Limits on short-range order in an alloy on the rectangular lattice

The infinite rectangular lattice consists of the integer points (x, y), with metric R² = x² + 2y². A fraction θ of the sites hold solute atoms (n = 1), and the rest host atoms (n = 0). Each symmetry class of pairs has a mean P = ⟨nᵢnⱼ⟩ and a Warren–Cowley parameter α = (P − θ²)/(θ − θ²).

class | R² | example | pairs per site
1 | 1 | (0,0) to (1,0) | 1
2 | 2 | (0,0) to (0,1) | 1
3 | 3 | (0,0) to (1,1) | 2
7 | 9 | (0,0) to (1,2) | 2

Bound α₇ from both sides, over all arrangements with (θ, α₁, α₂, α₃) = (1/2, 0.8, 0.8, 0.6), (1/4, 0.05, −0.1, −0.25), (1/4, −0.25, 0.2, 0.35), (1/2, −0.4, −0.3, −0.3), (1/2, −0.75, −0.75, 0.5), (1/2, 0.7, 0, 0.05), (1/6, 0.2, 0.15, 0.15), (1/2, 0.1, 0.05, −0.1) or (2/5, −0.1, −0.5, −0.1).

An inequality that holds in every state of a small cluster can be averaged over all the cluster's symmetry images. That makes it a linear constraint on the moments (θ, P₁, P₂, P₃, P₇) in any configuration, periodic or not. Below, a, b, c, … are the values on a cluster's sites, in order, and brackets give the classes of their pairs. Coexisting domains of periodic structures attain any weighted mean of their moments.

For (1/2, 0.8, 0.8, 0.6), P = (1 + α)/4.
Trivially P₁ ≥ 0, so α₁ ≥ −1. Let I be solute atoms only where x ≡ 0 mod 2 (2-site cell), with moments (1/2, 0, 1/2, 0, 0). Pure I attains it.
On the pair a (0,0), b (1,0) [in class 1], L₁ = ⟨b(1−a)⟩ = θ − P₁ ≥ 0.
P₁ = θ − L₁ ≤ 1/2, so α₁ ≤ 1. Let II be the pure host, with moments (0, 0, 0, 0, 0). Let III be the pure solute, with moments (1, 1, 1, 1, 1). The mixture (1/2) II + (1/2) III attains it.

Now fix α₁ = 0.8, so that P₁ = 9/20.
Trivially P₂ ≥ 0, so α₂ ≥ −1. Let IV be solute atoms only where x + y ≡ 0 mod 2 (2-site cell), with moments (1/2, 0, 0, 1/2, 0). Let V be solute atoms only where y ≡ 0 mod 2 (2-site cell), with moments (1/2, 1/2, 0, 0, 1/2). The mixture (1/10) IV + (9/10) V attains it.
On (0,0), (0,1) [in class 2], L₂ = ⟨b(1−a)⟩ = θ − P₂ ≥ 0.
P₂ = θ − L₂ ≤ 1/2, so α₂ ≤ 1. The mixture (9/20) II + (1/10) I + (9/20) III attains it.

Now fix α₂ = 0.8, so that P₁ = 9/20 and P₂ = 9/20.
On the right triangle a (0,0), b (1,0), c (0,1) [ab in class 1; ac in 2; bc in 3], the integer N = b+c−a has ⟨N⟩ = θ and ⟨N²⟩ = 3θ − 2P₁ − 2P₂ + 2P₃, so N(N−1) ≥ 0 gives L₃ = θ − P₁ − P₂ + P₃ ≥ 0.
P₃ = P₁ + P₂ + L₃ − θ ≥ 2/5, so α₃ ≥ 3/5. The mixture (2/5) II + (1/10) I + (1/10) V + (2/5) III attains it.
On (0,0), (1,1) [in class 3], L₄ = ⟨b(1−a)⟩ = θ − P₃ ≥ 0.
P₃ = θ − L₄ ≤ 1/2, so α₃ ≤ 1. The mixture (9/20) II + (1/10) IV + (9/20) III attains it.

Now fix α₃ = 0.6, so that P₁ = 9/20, P₂ = 9/20 and P₃ = 2/5.
On (0,0), (0,1), (1,2) [ab in 2; bc in 3; ac in 7], (a−b+c)(a−b+c−1) ≥ 0 gives L₅ = θ − P₂ − P₃ + P₇ ≥ 0.
P₇ = P₂ + P₃ + L₅ − θ ≥ 7/20, so α₇ ≥ 2/5. Let VI be solute atoms only where y ≡ 0, 1 mod 4 (4-site cell), with moments (1/2, 1/2, 1/4, 1/4, 0). The mixture (7/20) II + (1/10) I + (1/5) VI + (7/20) III attains it.
On the sites of L₅, (b+c−a)(b+c−a−1) ≥ 0 gives L₆ = θ − P₂ + P₃ − P₇ ≥ 0.
P₇ = θ − P₂ + P₃ − L₆ ≤ 9/20, so α₇ ≤ 4/5. The mixture (2/5) II + (1/10) I + (1/10) V + (2/5) III attains it. These bounds on α₇ span 20% of a lone pair's range, −1 to 1. They rule out α₇ = 0.

For (1/4, 0.05, −0.1, −0.25), P = (1 + 3α)/16, so P₁ = 23/320, P₂ = 7/160 and P₃ = 1/64.
Trivially P₇ ≥ 0, so α₇ ≥ −1/3. Let VII be solute atoms only at (0,0), with periods (2,0), (0,2) (4-site cell), with moments (1/4, 0, 0, 0, 0). Let VIII be solute atoms only where y ≡ 0 mod 3 (3-site cell), with moments (1/3, 1/3, 0, 0, 0). The mixture (51/320) II + (3/5) VII + (39/320) VIII + (9/160) I + (1/16) VI attains it.
P₇ = θ − P₂ + P₃ − L₆ ≤ 71/320, so α₇ ≤ 17/20. Let IX be solute atoms only where 2x + y ≡ 0 mod 4 (4-site cell), with moments (1/4, 0, 0, 0, 1/4). Let X be solute atoms only where 2x + y ≡ 0, 1 mod 4 (4-site cell), with moments (1/2, 0, 1/4, 1/4, 1/2). The mixture (21/80) II + (19/40) IX + (1/16) X + (9/160) I + (23/160) V attains it. These bounds on α₇ span 89% of a lone pair's range, −1/3 to 1.

For (1/4, −0.25, 0.2, 0.35), P = (1 + 3α)/16, so P₁ = 1/64, P₂ = 1/10 and P₃ = 41/320.
Trivially P₇ ≥ 0, so α₇ ≥ −1/3. The mixture (73/160) II + (7/80) VII + (77/320) IV + (59/320) I + (1/32) VI attains it.
On the sites of L₅, (a+b−c)(a+b−c−1) ≥ 0 gives L₇ = θ + P₂ − P₃ − P₇ ≥ 0.
P₇ = θ + P₂ − P₃ − L₇ ≤ 71/320, so α₇ ≤ 17/20. The mixture (39/80) II + (1/40) IX + (9/160) IV + (2/5) X + (1/32) V attains it. These bounds on α₇ span 89% of a lone pair's range, −1/3 to 1.

For (1/2, −0.4, −0.3, −0.3), P = (1 + α)/4, so P₁ = 3/20, P₂ = 7/40 and P₃ = 7/40.
On the sites of L₅, (a+b+c−1)(a+b+c−2) ≥ 0 gives L₈ = 1 − 3θ + P₂ + P₃ + P₇ ≥ 0.
P₇ = 3θ + L₈ − 1 − P₂ − P₃ ≥ 3/20, so α₇ ≥ −2/5. The mixture (7/20) IV + (7/20) I + (3/10) V attains it.
P₇ = θ − P₂ + P₃ − L₆ ≤ 1/2, so α₇ ≤ 1. The mixture (7/10) X + (3/10) V attains it. These bounds on α₇ span 70% of a lone pair's range, −1 to 1.

For (1/2, −0.75, −0.75, 0.5), P = (1 + α)/4, so P₁ = 1/16, P₂ = 1/16 and P₃ = 3/8.
P₇ = 3θ + L₈ − 1 − P₂ − P₃ ≥ 1/16, so α₇ ≥ −3/4. The mixture (3/4) IV + (1/8) I + (1/8) V attains it.
P₇ = θ + P₂ − P₃ − L₇ ≤ 3/16, so α₇ ≤ −1/4. The mixture (5/8) IV + (1/4) X + (1/8) V attains it. These bounds on α₇ span 25% of a lone pair's range, −1 to 1. They rule out α₇ = 0.

For (1/2, 0.7, 0, 0.05), P = (1 + α)/4, so P₁ = 17/40, P₂ = 1/4 and P₃ = 21/80.
P₇ = P₂ + P₃ + L₅ − θ ≥ 1/80, so α₇ ≥ −19/20. The mixture (1/80) II + (7/80) IV + (1/16) I + (33/40) VI + (1/80) III attains it.
P₇ = θ + P₂ − P₃ − L₇ ≤ 39/80, so α₇ ≤ 19/20. The mixture (7/32) II + (1/40) IV + (1/8) X + (33/80) V + (7/32) III attains it. These bounds on α₇ span 95% of a lone pair's range, −1 to 1.

For (1/6, 0.2, 0.15, 0.15), P = (1 + 5α)/36, so P₁ = 1/18, P₂ = 7/144 and P₃ = 7/144.
Trivially P₇ ≥ 0, so α₇ ≥ −1/5. The mixture (19/36) II + (5/18) VII + (1/24) IV + (1/24) I + (1/9) VI attains it.
P₇ = θ − P₂ + P₃ − L₆ ≤ 1/6, so α₇ ≤ 1. The mixture (23/36) II + (1/18) IX + (7/36) X + (1/9) V attains it. These bounds on α₇ span 100% of a lone pair's range, −1/5 to 1.

For (1/2, 0.1, 0.05, −0.1), P = (1 + α)/4, so P₁ = 11/40, P₂ = 21/80 and P₃ = 9/40.
P₇ = 3θ + L₈ − 1 − P₂ − P₃ ≥ 1/80, so α₇ ≥ −19/20. The mixture (3/16) IV + (21/80) I + (1/40) V + (21/40) VI attains it.
P₇ = θ − P₂ + P₃ − L₆ ≤ 37/80, so α₇ ≤ 17/20. The mixture (21/160) II + (3/8) X + (3/40) I + (23/80) V + (21/160) III attains it. These bounds on α₇ span 90% of a lone pair's range, −1 to 1.

For (2/5, −0.1, −0.5, −0.1), P = (4 + 6α)/25, so P₁ = 17/125, P₂ = 1/25 and P₃ = 17/125.
On the parallelogram a (0,−1), b (0,0), c (1,0), d (1,1) [bc in 1; ab, cd in 2; ac, bd in 3; ad in 7], N = a+b+c+d has ⟨N⟩ = 4θ and ⟨N²⟩ = 4θ + 2P₁ + 4P₂ + 4P₃ + 2P₇, so (N−1)(N−2) ≥ 0 gives L₉ = 1 − 4θ + P₁ + 2P₂ + 2P₃ + P₇ ≥ 0.
P₇ = 4θ + L₉ − 1 − P₁ − 2P₂ − 2P₃ ≥ 14/125, so α₇ ≥ −1/5. The mixture (44/125) VII + (9/125) VIII + (34/125) IV + (2/25) I + (28/125) V attains it.
P₇ = θ + P₂ − P₃ − L₇ ≤ 38/125, so α₇ ≤ 3/5. The mixture (3/125) II + (44/125) IX + (24/125) IV + (4/25) X + (34/125) V attains it. These bounds on α₇ span 48% of a lone pair's range, −2/3 to 1.

The searches whose results were kept took 0.01 s, with candidate clusters and inequalities already listed.